Raising a lower bound with batches of operators: one Si–As σ bond and two Si–H σ bonds of the molecule F[As](F)[SiH3] with its Si–H5, Si–H6 and Si–H7 bonds stretched to 2.20 Å

The molecule AsF₂H₃Si (SMILES F[As](F)[SiH3], with its heavy atoms numbered from the left), with its Si–H5, Si–H6 and Si–H7 bonds stretched from 1.46 to 2.20 Å. Bond lengths in Å: As–Si 2.38. We keep 6 electrons in 6 delocalized RHF/def2-SVP orbitals, named by their main parts, and freeze the other 62. Filled in the mean field: 1 = σ(As–Si), 2 = σ(As–Si) − σ(Si–H6) − σ(Si–H7), 3 = σ(Si–H6) − σ(Si–H7). Empty: 4 = σ*(As–Si) − σ*(Si–H6) − σ*(Si–H7), 5 = σ*(Si–H6) − σ*(Si–H7), 6 = σ*(As–Si).

Let a_p and b_p remove an up and a down electron from orbital p, and E_pq = a_p†a_q + b_p†b_q. Then H = Σ h_pq E_pq + ½ Σ (pq|rs) (E_pq E_rs − δ_qr E_ps) is defined by these rounded integrals, with h_pq = h_qp and (pq|rs) = (qp|rs) = (rs|pq). Any others are set to zero. That can drop small repulsion integrals, apart from their mean field, which we add to h. With that and the rounding, this H is only a model of the active space. Energies are in millihartree.
h11 = −2111, h22 = −1792, h33 = −1707, h44 = −1562, h55 = −1533, h66 = −1407, h12 = −11, h14 = 144, h16 = 117, h24 = −96, h26 = 64, h35 = −113, h46 = 38
(11|11) = 433, (11|22) = 296, (11|33) = 253, (11|44) = 286, (11|55) = 296, (11|66) = 343, (22|22) = 304, (22|33) = 297, (22|44) = 305, (22|55) = 295, (22|66) = 267, (33|33) = 324, (33|44) = 309, (33|55) = 312, (33|66) = 230, (44|44) = 330, (44|55) = 308, (44|66) = 256, (55|55) = 340, (55|66) = 267, (66|66) = 319
(12|12) = 63, (13|13) = 30, (14|14) = 38, (15|15) = 28, (16|16) = 49, (23|23) = 95, (24|24) = 63, (25|25) = 36, (26|26) = 36, (34|34) = 70, (35|35) = 73, (36|36) = 9, (45|45) = 79, (46|46) = 34, (56|56) = 15
(11|12) = 64, (11|14) = −26, (11|16) = −32, (11|24) = 57, (11|35) = 58, (11|46) = 33, (22|12) = −15, (22|14) = −20, (22|16) = −12, (22|26) = −18, (22|46) = −22, (33|12) = −41, (33|14) = −18, (33|16) = −25, (33|24) = −30, (33|26) = −15, (33|35) = −22, (33|46) = −34, (44|12) = −30, (44|14) = −30, (44|16) = −20, (44|26) = −14, (44|35) = −17, (44|46) = −26, (55|12) = −22, (55|14) = −27, (55|16) = −41, (55|26) = −22, (55|35) = 13, (55|46) = −25, (66|12) = 38, (66|14) = −14, (66|16) = −10, (66|24) = 49, (66|26) = −11, (66|35) = 46, (66|46) = 15
(12|14) = 23, (12|24) = 19, (12|26) = 22, (12|35) = 17, (12|46) = 35, (13|15) = 18, (13|23) = −44, (13|25) = 11, (13|34) = 22, (13|36) = −11, (13|45) = −39, (14|16) = 22, (14|24) = −22, (14|26) = 23, (14|35) = −25, (14|46) = 8, (15|25) = −11, (15|34) = −13, (15|56) = −15, (16|26) = 20, (16|35) = −13, (23|25) = −36, (23|34) = −64, (23|36) = 17, (23|45) = 80, (23|56) = −15, (24|26) = −13, (24|35) = 56, (24|46) = 16, (25|34) = 47, (25|36) = −12, (25|45) = −37, (25|56) = 9, (26|35) = −18, (26|46) = 23, (34|36) = −17, (34|45) = −60, (34|56) = 16, (35|46) = 17, (36|45) = 19, (45|56) = −13

E₀ is the lowest energy of this finite-basis H for 6 electrons with total spin 0. ⟨H⟩ is linear in the moments γ_pq = ⟨E_pq⟩ and Γ(pq|rs) = ⟨E_pq E_rs⟩ − δ_qr γ_ps, the spin-free one- and two-electron reduced density matrices (RDMs). As H is real, we can take the state to be real, with γ_pq = γ_qp and Γ(pq|rs) = Γ(rs|pq) = Γ(qp|sr). Minimizing ⟨H⟩ over all values of the moments that meet a chosen set of necessary conditions is a semidefinite program, and gives a lower bound (the variational 2-RDM method, or bootstrap).

Our operators are the excitations E_pq, the triplet excitations M_pq = √6 b_p†a_q, the singlet pairs S_pq = b_q a_p + b_p a_q, the triplet pairs T_pq = √6 a_q a_p, the hole pairs S† and T†, and c_p = √2 a_p and c†. The square roots only clear fractions. Averaging a state over all directions of its spin leaves γ and Γ unchanged, so we always do so, for trial states too. Then γ and Γ determine the averages of our operators' products.

The N-representability conditions that we impose are:
- Sum rules, two for the number of electrons and one for the total spin: Σ γ_pp = 6, Σ_r Γ(pq|rr) = 5γ_pq and Σ_r Γ(pr|rq) = −γ_pq.
- Box bounds: 0 ≤ γ_pp ≤ 2, 0 ≤ Γ(pp|qq) ≤ 4, and any other γ is within ±1 and Γ within ±2.
- ⟨A†A⟩ ≥ 0 for each single operator A above.
- The square O†O has ⟨O†O⟩ ≥ 0 for every real combination O of the operators in a chosen basis, so that their moment matrix ⟨A†B⟩ is positive semidefinite. It has a block for each type of operator, and the constant 1 counts as type E. Complete blocks give the P (S, T), Q (S†, T†) and G (E, M) conditions.

This H is small enough to diagonalize, so we do that first. To make a trial state, we take the main kets of the exact lowest state, and optimize and round their amplitudes. This trial state, which we don't normalize, gives an upper bound. In its kets, pq creates the singlet pair a_p†b_q† + a_q†b_p†, and pp creates a_p†b_p†.
ψ = 200|11 22 33⟩ − 27|11 22 44⟩ − 23|11 22 55⟩ − 21|11 33 44⟩ + 19|11 23 45⟩ − 10|11 33 55⟩ − 8|22 33 66⟩ − 7|11 33 66⟩ + 7|11 44 55⟩ + 6|11 22 46⟩ − 6|12 33 44⟩ − 6|22 33 44⟩ − 5|11 23 56⟩ − 5|13 22 45⟩ − 5|14 26 33⟩ + 4|11 33 46⟩ + 4|12 33 66⟩ − 4|22 33 46⟩ − 4|22 33 55⟩ − 3|12 33 55⟩ + 2|11 24 55⟩ − 2|11 46 55⟩ + 2|12 44 55⟩ + 2|14 22 35⟩ + 2|16 22 35⟩ − 2|16 24 33⟩ + 2|33 44 66⟩ − |23 45 66⟩
Its energy is U ≈ −7212.173, and its correlation energy, counted from its first ket, is 61. The orbitals hold 1.98, 1.93, 1.90, 0.10, 0.07 and 0.01 electrons, each rounded separately. By the gap we mean U minus the lower bound, and by a gain or loss a rise or fall of the lower bound. We also solve with complete blocks beforehand, and use that bound and E₀ to judge our progress and decide when to stop.

We start from 93 operators, and add 12 by a quick search that, after each solve, takes the candidate with the highest estimated gain per operator. That gives this basis:
Complete blocks: c, c†
Block E: all but E12, E13, E14, E15, E36, E41, E51, E56, E62, E63, E64 and E65
Block M: all but M12, M14, M15, M26, M31, M36, M41, M51, M62, M64 and M65
Block S: all but S13, S14, S15, S26, S36, S46 and S56
Block S†: all but S12†, S14†, S15†, S26†, S36† and S56†
Block T: T16, T23, T24, T25, T34, T35, T45
Block T†: T16†, T23†, T24†, T25†, T34†, T35†, T45†
The bound is then −7458.0.

For a large molecule, one solve for each operator is too slow, so here we add batches of up to 8. A candidate is an operator or small group that would give its block a negative eigenvalue at the minimizer, and its square is that of the lowest eigenvector. In each round we shortlist up to 80 candidates, by cheap estimates that use ψ. Choices are made before rounding, and ties or very near ties are broken arbitrarily. Gains, losses and computed bounds follow from the rounded gaps, so a very small gain or loss shows as zero. Moments, matrix entries, weights and other diagnostics are each rounded from unrounded values, so they can disagree in the last digits, or show as zero when small. Numbers are computed in floating point unless they are called proved. Proved bounds are rounded outwards, and the windows between them come from the printed numbers, as do percentages. By the minimizer we mean the optimal moments, taken near their analytic centre if they aren't unique.

If a square averages to −v at the minimizer, forcing it up to zero should raise the bound by about kv²/2, where k is its stiffness. A new operator often gains more than that, since it allows other squares too. One extra solve gives the stiffness of every square: 1/k = gᵀ(∇²Φ)⁻¹g, where g is the gradient of that average with respect to the independent moments, and Φ = −μ Σ log det is the interior-point solver's barrier, summed over the blocks and scalar inequalities, at the central path's point with μ = gap/200.

Candidates can overlap, if they push the minimizer the same way. With C_ij = g_iᵀ(∇²Φ)⁻¹g_j, the overlap of two is C_ij/√(C_ii C_jj), and a batch's joint estimate is the maximum of w·v − wᵀCw/2 over weights w ≥ 0. We fill batches in several ways: by violation per operator, by estimate per operator, by whatever adds most to the joint estimate per operator, and by estimate within each of the two most promising blocks, if that gives a full batch that is new. To offset the factors √6, we divide the violations in blocks M, T and T† by 3 before comparing them. We then solve again for each batch and keep the best. The gains of single candidates and pairs are shown only for comparison, and the pairs are mostly those with the lowest and highest overlaps.

The dual solution is a certificate: it writes ⟨H⟩ as the bound plus nonnegative terms, such as weighted squares. A term's slack is its value in ψ, so the slacks add up to the gap and show where the bound, or ψ, falls short. In a tight certificate, an operator's square can therefore have a large weight only if the operator nearly annihilates ψ. A certificate's split into squares isn't unique, so squares that we quote in different places can come from different splits.

Round 1. The gap is 245.8.
Slack in each block or other part of the certificate, leaving out any that rounds to zero: box bounds 86, E 26, M 95, S 22, S† 16, T† 1.
The off-diagonal moments that lower the minimizer's energy most, relative to ψ, are Γ(14|44) = 2 (0.00 in ψ; coefficient −60 in ⟨H⟩, counting every term with this moment), Γ(14|35) = 2 (0.08 in ψ; coefficient −50 in ⟨H⟩), Γ(23|65) = 2 (0.01 in ψ; coefficient −30 in ⟨H⟩) and Γ(23|36) = −1.64 (0.00 in ψ; coefficient 34 in ⟨H⟩).
The candidates in any of the batches:
add | lowest eigenvector of the enlarged matrix | eigenvalue −v | eigenvector's square in ψ | k | kv²/2 | gain
E14 | 0.7 E14 − 0.4 E44 + 0.4 E11 − 0.3 E53 + … | −3.1 | 0.24 | 14 | 67 | 71.4
E15 | 0.8 E15 + 0.5 E43 + 0.2 E34 + 0.2 E45 + … | −1.2 | 0.45 | 32 | 23 | 37.9
E36 | 0.7 E36 + 0.4 E32 + 0.3 E54 − 0.3 E52 + … | −2.3 | 0.14 | 22 | 58 | 68.7
E41 | 0.6 E41 − 0.5 E35 − 0.5 E44 + 0.4 E11 + … | −2.6 | 0.76 | 16 | 54 | 66.0
E51 | 0.8 E34 + 0.5 E51 + 0.1 E43 + 0.1 E54 + … | −1.0 | 0.60 | 51 | 26 | 25.4
E56 | 0.7 E56 − 0.6 E23 − 0.2 E52 − 0.2 E32 + … | −2.0 | 0.15 | 24 | 48 | 40.2
E63 | 0.6 E63 + 0.5 E23 − 0.4 E25 + 0.3 E45 + … | −2.0 | 0.75 | 21 | 42 | 45.0
E65 | 0.7 E65 − 0.6 E32 − 0.3 E25 − 0.2 E23 + … | −2.1 | 0.09 | 24 | 53 | 42.2
M12 | 0.7 M12 − 0.7 M24 + 0.2 M44 + 0.2 M21 + … | −0.94 | 0.11 | 20 | 8.8 | 14.1
M14 | 0.7 M14 − 0.5 M11 + 0.5 M44 − 0.07 M53 + … | −8.6 | 0.09 | 1.3 | 48 | 50.9
M26 | 0.7 M26 − 0.5 M33 + 0.3 M55 + 0.2 M53 + … | −4.0 | 0.39 | 4.0 | 32 | 39.8
M36 | 0.7 M36 + 0.6 M25 − 0.3 M32 + 0.2 M63 + … | −3.5 | 0.29 | 16 | 98 | 56.4
M41 | 0.6 M41 − 0.6 M11 + 0.5 M44 − 0.1 M35 + … | −6.4 | 2.1 | 1.4 | 29 | 24.5
M62 | 0.5 M62 − 0.5 M33 + 0.5 M35 + 0.4 M55 + … | −2.8 | 1.7 | 4.9 | 19 | 25.9
M64 | 0.7 M35 − 0.7 M64 − 0.2 M24 + 0.1 M44 + … | −1.2 | 0.15 | 24 | 17 | 16.9
M65 | 0.7 M65 − 0.5 M34 + 0.5 M25 + 0.3 M23 + … | −1.1 | 0.12 | 16 | 10 | 11.2
S14 | 0.7 S14 − 0.6 S44 + 0.3 S11 + 0.07 S12 + … | −4.7 | 0.60 | 3.6 | 40 | 19.0
S26 | 0.7 S26 − 0.7 S35 + 0.2 S16 − 0.2 S66 + … | −1.1 | 0.05 | 62 | 38 | 42.4
S36 | 0.7 S36 − 0.4 S25 + 0.4 S23 + 0.3 S45 + … | −1.0 | 0.27 | 40 | 20 | 27.5
S12† | 0.8 S12† − 0.3 S33† − 0.2 S22† − 0.2 S16† + … | −0.43 | 0.12 | 190 | 18 | 20.1
S14† | 0.7 S14† + 0.6 S11† − 0.3 S44† + 0.08 S22† + … | −4.9 | 0.46 | 2.2 | 26 | 25.8
T13 | 0.9 T45 − 0.5 T13 + 0.04 T25 + … | −1.8 | 1.3 | 43 | 70 | 28.4
T13† | 0.9 T13† − 0.5 T45† − 0.08 T34† − 0.06 T25† + … | −2.0 | 1.2 | 51 | 102 | 37.5
Some pairs of them:
one | other | overlap | gain from both
E14 | M14 | 0.97 | 87.7
E15 | S14† | −0.50 | 68.8
E56 | E65 | 0.96 | 45.1
M41 | T13 | 0.05 | 48.7
The batches:
filled by | candidates | sum of estimates | joint estimate | gain
most violated | S14†; S14; E14; M14; E41; E36; M41; E65 | 375 | 155 | 203.6
highest estimates | T13†; M36; T13; E14; E36; E65; E41; E56 | 550 | 333 | 195.5
best joint estimate | T13†; M36; E14; S36; E36; S12†; M64; S26 | 418 | 433 | 193.9
block E only | E14; E36; E65; E41; E56; E63; E51; E15 | 371 | 228 | 202.1
block M only | M36; M14; M26; M41; M62; M64; M65; M12 | 261.8 | 205 | 176.3
We keep E14, E36, E41, E65, M14, M41, S14 and S14†.

Round 2. The gap is 42.2.
Slack by part: E 14.6, M 14.6, S 7.7, S† 4.7, T† 0.6.
Terms with most slack, taking at most one from each block: the square of E26 − 0.82 E46 − 0.81 E24 − 1.89 + … with weight 33 has 7; the square of S66 + 0.55 S24 − 0.5 S55 + 0.31 S12 + … with weight 27 has 5; the square of M16 + 0.96 M11 − 0.8 M22 − 0.52 M55 + … with weight 14 has 4.2.
Off the diagonal, the energy is lowered most by Γ(12|66) = −0.12 (−0.01 in ψ; coefficient 76 in ⟨H⟩), Γ(26|26) = −0.27 (−0.06 in ψ; coefficient 36 in ⟨H⟩), Γ(24|35) = −0.25 (−0.18 in ψ; coefficient 112 in ⟨H⟩) and Γ(14|26) = −0.23 (−0.07 in ψ; coefficient 46 in ⟨H⟩).
The candidates in any of the batches:
add | eigenvector | −v | in ψ | k | kv²/2 | gain
E12 | 0.7 E12 − 0.5 E16 + 0.3 E66 + 0.2 E46 + … | −0.18 | 0.010 | 200 | 3.2 | 9.9
E13 | 0.7 E13 + 0.5 E25 − 0.3 E45 − 0.2 E32 + … | −0.085 | 0.011 | 71 | 0.3 | 3.2
E15 | 0.7 E15 − 0.5 E32 + 0.4 E36 − 0.2 E25 + … | −0.10 | 0.052 | 110 | 0.6 | 2.0
E51 | 0.7 E34 + 0.5 E25 + 0.3 E23 − 0.1 E51 + … | −0.027 | 0.039 | 650 | 0.2 | 0.8
E56 | 0.6 E56 + 0.5 E34 − 0.3 E32 + 0.3 E65 + … | −0.068 | 0.025 | 310 | 0.7 | 1.9
E62 | 0.5 E26 + 0.5 E14 − 0.4 E35 + 0.2 E62 + … | −0.10 | 0.083 | 1300 | 6.5 | 8.4
E63 | 0.8 E25 + 0.6 E34 − 0.2 E45 − 0.1 E63 + … | −0.031 | 0.031 | 630 | 0.3 | 1.6
E64 | 0.6 E64 + 0.5 E35 + 0.4 E24 + 0.2 E21 + … | −0.17 | 0.036 | 230 | 3.3 | 9.5
M26 | 0.7 M26 − 0.4 M44 + 0.4 M11 − 0.4 M16 + … | −0.42 | 0.11 | 31 | 2.7 | 4.3
M51 | 0.7 M25 + 0.6 M34 − 0.2 M43 + 0.1 M51 + … | −0.064 | 0.093 | 310 | 0.6 | 1.5
M62 | 0.6 M35 + 0.5 M24 − 0.5 M16 + 0.2 M62 + … | −0.21 | 0.18 | 84 | 1.9 | 3.9
S15 | 0.7 S25 − 0.5 S15 + 0.5 S34 − 0.2 S45 + … | −0.049 | 0.016 | 460 | 0.6 | 1.8
S26 | 0.7 S26 + 0.5 S16 + 0.3 S55 − 0.3 S66 + … | −0.11 | 0.040 | 200 | 1.2 | 2.9
S46 | 0.8 S46 + 0.5 S24 − 0.2 S44 + 0.2 S12 + … | −0.14 | 0.071 | 140 | 1.4 | 2.9
S56 | 0.8 S56 + 0.6 S34 − 0.2 S23 − 0.2 S45 + … | −0.21 | 0.060 | 120 | 2.6 | 4.1
S12† | 0.8 S12† − 0.3 S22† − 0.3 S33† − 0.3 S16† + … | −0.27 | 0.049 | 150 | 5.5 | 9.2
S15† | 0.7 S15† − 0.4 S34† + 0.4 S23† − 0.4 S25† + … | −0.077 | 0.0075 | 300 | 0.9 | 2.2
S56† | 0.8 S23† − 0.4 S34† − 0.3 S56† + 0.2 S13† + … | −0.13 | 0.087 | 280 | 2.4 | 4.1
T26 | 0.7 T26 + 0.5 T16 − 0.4 T35 + 0.2 T24 | −0.10 | 0.028 | 140 | 0.7 | 1.2
Some pairs of them:
one | other | overlap | gain from both
E12 | M26 | 0.69 | 11.9
E13 | S15† | 0.69 | 3.8
M26 | T26 | −0.12 | 5.3
S26 | S56† | −0.26 | 7.4
The batches:
filled by | candidates | sum of estimates | joint estimate | gain
most violated | S12†; S56; E12; E64; S46; M26; S56†; S26 | 22.3 | 12 | 25.1
highest estimates | E62; S12†; E64; E12; S56; M26; S56†; M62 | 28.1 | 15 | 29.5
best joint estimate | E62; S12†; S15†; S56; M51; T26; E64; S15 | 20.7 | 19 | 28.5
block E only | E62; E64; E12; E56; E15; E63; E13; E51 | 15.1 | 12 | 30.9
We keep E12, E13, E15, E51, E56, E62, E63 and E64.

Round 3. The gap is 11.25.
Terms with most slack: the square of E14 + 0.87 E16 + 0.82 E26 − 0.58 E35 + … with weight 64 has 1.9; the square of M55 + 0.81 M44 + 0.69 M33 + 0.65 M22 + … with weight 28 has 0.9; the square of S11† − 0.69 S16† + 0.47 S24† + 0.34 S35† + … with weight 26 has 0.7.
The candidates in any of the batches:
add | eigenvector | −v | in ψ | k | kv²/2 | gain
M12 | 0.7 M12 + 0.5 M66 − 0.4 M11 + 0.2 M21 + … | −0.044 | 0.027 | 310 | 0.30 | 0.63
M15 | 0.5 M15 − 0.4 M45 − 0.4 M34 − 0.4 M54 + … | −0.015 | 0.015 | 290 | 0.03 | 0.07
M26 | 0.6 M26 − 0.5 M35 + 0.4 M16 + 0.3 M14 + … | −0.073 | 0.034 | 110 | 0.29 | 0.79
M31 | 0.6 M13 − 0.5 M45 − 0.4 M54 + 0.2 M31 + … | −0.0095 | 0.026 | 1000 | 0.05 | 0.12
M36 | 0.6 M36 − 0.5 M34 − 0.4 M25 − 0.3 M54 + … | −0.024 | 0.011 | 140 | 0.04 | 0.09
M51 | 0.7 M34 + 0.7 M25 − 0.2 M43 + 0.05 M51 + … | −0.012 | 0.0078 | 2000 | 0.14 | 0.28
M62 | 0.7 M35 − 0.5 M14 − 0.4 M16 + 0.08 M62 + … | −0.035 | 0.022 | 720 | 0.44 | 0.58
M64 | 0.6 M66 + 0.4 M46 − 0.4 M44 + 0.3 M64 + … | −0.027 | 0.0092 | 600 | 0.22 | 0.55
S26 | 0.8 S26 − 0.6 S16 − 0.2 S55 + 0.1 S24 + … | −0.017 | 0.010 | 910 | 0.13 | 0.16
S46 | 0.8 S46 + 0.5 S66 − 0.3 S35 − 0.2 S55 + … | −0.016 | 0.012 | 590 | 0.08 | 0.17
S56 | 0.7 S56 − 0.6 S45 − 0.2 S23 + 0.2 S34 + … | −0.040 | 0.0060 | 280 | 0.22 | 0.32
S12† | 0.8 S12† − 0.5 S33† + 0.3 S11† + 0.1 S46† + … | −0.066 | 0.0074 | 340 | 0.74 | 1.43
S56† | 0.9 S23† + 0.4 S13† + 0.1 S45† − 0.1 S56† + … | −0.022 | 0.0092 | 900 | 0.22 | 0.29
T26 | 0.8 T26 − 0.6 T35 − 0.2 T24 + 0.03 T16 | −0.014 | 0.010 | 650 | 0.06 | 0.11
Some pairs of them:
one | other | overlap | gain from both
M12 | S26 | 0.61 | 0.69
M26 | M62 | 0.60 | 1.75
M31 | S12† | 0.16 | 1.65
M64 | S46 | −0.26 | 1.07
The batches:
filled by | candidates | sum of estimates | joint estimate | gain
most violated | S12†; S56; M26; S56†; S26; S46; M12; M62 | 2.42 | 1.5 | 3.29
highest estimates | S12†; M62; M26; M12; S56; S56†; M64; M51 | 2.57 | 1.8 | 3.62
best joint estimate | S12†; M62; M12; M51; M64; T26; S46; S56 | 2.20 | 2.1 | 3.69
block M only | M62; M26; M12; M64; M51; M31; M36; M15 | 1.51 | 1.4 | 3.51
We keep M12, M51, M62, M64, S46, S56, S12† and T26.

Round 4. The gap is 7.56.
Terms with most slack: the square of E26 + 0.98 E14 − 0.85 E35 − 1.04 + … with weight 54 has 1.1; the square of S11† + 0.23 S12† + 0.21 S35† + 0.21 S22† + … with weight 56 has 0.6; the square of M11 − 0.97 M16 − 0.4 M55 + 0.27 M22 + … with weight 10 has 0.38.
Off the diagonal, the energy is lowered most by γ24 = 0.022 (−0.001 in ψ; coefficient −192 in ⟨H⟩), Γ(24|33) = 0.05 (0.00 in ψ; coefficient −60 in ⟨H⟩), Γ(26|26) = −0.14 (−0.06 in ψ; coefficient 36 in ⟨H⟩) and Γ(15|15) = −0.12 (−0.04 in ψ; coefficient 28 in ⟨H⟩).
The candidates in any of the batches:
add | eigenvector | −v | in ψ | k | kv²/2 | gain
M15 | 0.6 M15 − 0.5 M45 − 0.4 M34 − 0.4 M54 + … | −0.020 | 0.014 | 400 | 0.08 | 0.15
M26 | 0.7 M26 − 0.5 M35 − 0.3 M33 − 0.2 M24 + … | −0.046 | 0.014 | 150 | 0.16 | 0.24
M31 | 0.6 M13 − 0.4 M45 − 0.3 M32 + 0.2 M31 + … | −0.013 | 0.014 | 780 | 0.07 | 0.17
M65 | 0.6 M45 − 0.5 M56 + 0.4 M23 − 0.2 M65 + … | −0.0076 | 0.012 | 750 | 0.02 | 0.11
S13 | 0.9 S45 − 0.3 S34 + 0.2 S23 − 0.05 S13 + … | −0.0032 | 0.0018 | 5500 | 0.03 | 0.07
S15 | 0.7 S45 − 0.5 S56 − 0.3 S34 + 0.3 S15 + … | −0.0065 | 0.0093 | 2600 | 0.05 | 0.10
S26 | 0.7 S26 − 0.5 S66 − 0.4 S44 − 0.2 S55 + … | −0.011 | 0.011 | 1300 | 0.08 | 0.19
S36 | 0.7 S45 + 0.5 S36 − 0.4 S56 + 0.2 S25 + … | −0.0039 | 0.0072 | 1500 | 0.01 | 0.03
S26† | 0.5 S33† − 0.5 S12† − 0.4 S26† − 0.4 S16† + … | −0.017 | 0.0084 | 1200 | 0.17 | 0.48
S36† | 0.8 S23† − 0.5 S13† + 0.3 S36† − 0.3 S34† + … | −0.0077 | 0.0087 | 1700 | 0.05 | 0.10
T14 | 0.7 T35 − 0.5 T26 + 0.3 T24 − 0.2 T14 + … | −0.0060 | 0.0027 | 1400 | 0.03 | 0.05
Some pairs of them:
one | other | overlap | gain from both
M15 | S15 | 0.38 | 0.20
M31 | M65 | −0.33 | 0.30
S26 | S36 | 0.41 | 0.19
S36 | S36† | 0.37 | 0.10
The batches:
filled by | candidates | sum of estimates | joint estimate | gain
most violated | S26†; M26; S26; S36†; M15; S15; M31; S36 | 0.67 | 0.60 | 1.19
highest estimates | S26†; M26; S26; M15; M31; S15; S36†; S13 | 0.69 | 0.61 | 1.20
best joint estimate | S26†; M26; M31; S15; S26; M65; M15; T14 | 0.66 | 0.65 | 1.28
We keep M15, M26, M31, M65, S15, S26, S26† and T14.

With 32 operators added, the bound is −7218.45 and the gap is 6.28. We stop here, because little is left to gain in this way.

To judge what completing one block would gain, we can add up kv²/2 over the negative eigenvectors that it would have at the last minimizer:
block | lowest eigenvalue | Σ kv²/2 | gain
M | −0.012 | 0.02 | 0.05
S | −0.0021 | 0.01 | 0.03
S† | −0.0039 | 0.04 | 0.07
T | −0.0072 | 0.01 | 0.03
T† | −0.0020 | 0.01 | 0.01
Completing every block, which gives all of P, Q and G, would leave a gap of 6.12. Adding the T1 and T2 conditions as well, ⟨O†O + OO†⟩ ≥ 0 for every cubic O, would leave 1.414.

The sum-of-squares certificate for the conditions that we chose, rounded to rational numbers and verified in exact arithmetic, proves E₀ ≥ −7218.46. These are some of its main squares:
weight | operator | slack
98 | E33 + 0.87 E44 + 0.83 E55 − 3.37 + … | 0.6
97 | E34 − 0.71 E45 + 0.7 E25 − 0.65 E23 + … | 0.3
46 | E35 + 0.89 E24 − 0.62 E14 − 0.58 E26 + … | 0.6
35 | E45 + 0.96 E23 + 0.56 E54 − 0.49 E13 + … | 0.5
34 | M55 + 0.89 M44 + 0.83 M33 + 0.69 M22 + … | 0.1
8.3 | M35 + 0.91 M24 + 0.45 M33 − 0.36 M46 + … | 0.1
Since E34 takes an electron from the nearly empty orbital 4, it nearly annihilates ψ, and its square averages to only 0.054 there.
Since E35 takes an electron from the nearly empty orbital 5, it nearly annihilates ψ, and its square averages to only 0.049 there.
The sum M44 + M55 is √6 times the spin-lowering operator of orbital 4 and orbital 5 together, whose spins largely cancel: its square averages to 0.026 in ψ, against 0.12 for M55 alone.

With the trial state, we have proved −7218.46 ≤ E₀ ≤ −7212.17, a window of 6.29, or 10% of ψ's correlation energy. Our earlier diagonalization gave E₀ ≈ −7213.51, so the lower bound is off by 4.95 and the upper by 1.34.